Freezing one spin at a time: a lower bound for a C₁₄H₁₄ dianion with one hexagon in the Hubbard model

The neutral parent is C₁₄H₁₄, with the SMILES [CH2]C(=C)C=CC=C1C=CC=C([CH2])C1=C. Its 14 carbons, numbered in that order, have one π orbital each, and the 14 bonds are 1–2–3, 4–5–…–12, 13–14, 2–4, 7–13 and 11–13. The Hamiltonian is H = −t Σ hᵢⱼ + U Σ nᵢ↑nᵢ↓, where hᵢⱼ = Σσ (c†ᵢσ cⱼσ + h.c.) hops along a bond. Here t = 1 and U = 2, so energies are in units of t.

We bound E₀, the lowest energy of this finite lattice model with 16 π electrons, from below using only 14×14 matrices.

Bounds are rounded outwards (lower ones down, upper ones up), unless marked “about”. Gaps and percentages come from the printed numbers.

The Hückel levels are ±2.295, ±1.909, ±1.512, ±1.284, ±1, ±0.390 and 0 (twice), so 16 free electrons close a shell below a gap of 0.390. Minimizing the one-body part and the interaction separately gives about −12.78. From above, the best determinant found, with Sᶻ = 1, gives −7.684 and a matrix-product state of bond dimension 200 gives E₀ ≤ −8.407, a correlation energy of 0.723.

Every multiplet has a state with eight electrons of each spin. Write H = H↑ + H↓, where H↑ has the up spins' one-body terms and half of the interaction. The down electrons don't move in H↑ (a Falicov–Kimball model), so its minimum is found by freezing them on eight atoms, raising those by 1, and filling the lowest eight levels. H↓ has the same minimum. There are 3,003 patterns, in 2,211 symmetry classes, and all were bounded in interval arithmetic in 0.2 s. These are the lowest eight and the highest two. A bond is cut if just one of its ends holds a frozen electron.

frozen on | equivalent patterns | bonds cut | moving electrons there | energy ≥
{2, 5, 7, 8, 9, 11, 13, 14} | 1 | 9 | 3.19 | −4.8016
{2, 5, 7, 9, 10, 11, 13, 14} | 1 | 9 | 3.20 | −4.7937
{2, 5, 6, 7, 9, 11, 13, 14} | 1 | 9 | 3.21 | −4.7880
{2, 4, 5, 7, 9, 11, 13, 14} | 1 | 9 | 3.23 | −4.7709
{2, 5, 7, 8, 9, 10, 11, 14} | 1 | 10 | 3.24 | −4.7415
{2, 5, 6, 7, 8, 9, 11, 14} | 1 | 10 | 3.24 | −4.7355
{2, 5, 7, 9, 11, 12, 13, 14} | 1 | 10 | 3.29 | −4.7332
{2, 5, 6, 7, 9, 10, 11, 14} | 1 | 10 | 3.25 | −4.7245
{1, 3, 4, 6, 8, 9, 10, 12} | 1 | 9 | not unique | −3.8454
{1, 3, 4, 5, 6, 8, 10, 12} | 1 | 9 | not unique | −3.8404

With {2, 5, 7, 8, 9, 11, 13, 14} frozen, the filled levels are −1.599, −1.442, −1.067, −0.520, −0.446, 0 (twice) and 0.272, and the next is 1.145. Before rounding, the filled levels add up to the table's first energy, so E₀ ≥ 2×(−4.8016) = −9.6032. That closes 73% of the distance from −12.78 to the upper bound and leaves 165% of the correlation energy.

Nothing yet makes the frozen and the moving electrons share one density, as the two spins do at Sᶻ = 0 in any multiplet. Adding Σ wᵢ(nᵢ↑ − nᵢ↓) to H↑ and subtracting it from H↓ leaves H unchanged, and keeps the halves mirror images. A moving electron now pays wᵢ and a frozen one −wᵢ. The table gives mean densities per spin and atom for the pattern above, each rounded on its own, and tuned values of w, with w₁ = 0.

equivalent atoms | frozen | moving | trial state | w
1, 3 | 0 | 0.86 | 0.53 | 0
2 | 1 | 0.35 | 0.53 | −0.18
4 | 0 | 0.76 | 0.61 | −0.08
5 | 1 | 0.32 | 0.56 | −0.15
6 | 0 | 0.75 | 0.60 | −0.1
7 | 1 | 0.39 | 0.56 | −0.17
8 | 1 | 0.55 | 0.59 | −0.11
9 | 1 | 0.38 | 0.56 | −0.15
10 | 0 | 0.74 | 0.59 | −0.11
11 | 1 | 0.37 | 0.55 | −0.18
12 | 0 | 0.83 | 0.63 | −0.04
13 | 1 | 0.52 | 0.55 | −0.17
14 | 1 | 0.31 | 0.60 | −0.07

lowest patterns now | bonds cut | filled levels' sum ≥ | Σw over the pattern | energy ≥
{1, 4, 6, 9, 11, 12, 13, 14} | 9 | −5.2051 | −0.79 | −4.4151
{1, 4, 6, 7, 9, 11, 12, 14} | 11 | −5.2045 | −0.79 | −4.4145
{2, 5, 6, 8, 10, 12, 13, 14} | 12 | −5.3431 | −0.93 | −4.4131
{1, 2, 4, 6, 9, 12, 13, 14} | 9 | −5.2027 | −0.79 | −4.4127
{1, 4, 6, 7, 9, 12, 13, 14} | 9 | −5.1902 | −0.78 | −4.4102
{1, 2, 3, 5, 8, 10, 11, 13} | 9 | −5.3090 | −0.9 | −4.4090

So E₀ ≥ 2×(−4.4151) = −8.8302, and the gap shrinks by 65%, to 59% of the correlation energy. For other U and electron numbers N the same steps give:

U | N | a lowest pattern at w = 0 | bonds cut | E₀ ≥ | with tuned w | E₀ ≤ (determinant)
−4 | 16 | {1, 3, 4, 6, 8, 10, 12, 13} | 14 | −41.174 | −40.690 | −38.469
0.5 | 16 | {2, 5, 7, 8, 9, 11, 13, 14} | 9 | −14.808 | −14.538 | −14.441
4 | 16 | {2, 5, 7, 8, 9, 11, 13, 14} | 9 | −3.711 | −2.688 | −0.124
8 | 16 | {2, 5, 7, 8, 9, 11, 13, 14} | 9 | 6.321 | 7.248 | 10.495
16 | 16 | {2, 6, 7, 8, 10, 11, 12, 13} | 7 | 23.662 | 24.353 | 27.553
2 | 14 | {2, 4, 6, 8, 10, 12, 13} | 13 | −11.941 | −11.941 | −10.509
2 | 18 | {2, 5, 6, 7, 8, 9, 10, 11, 13} | 6 | −6.339 | −5.117 | −4.208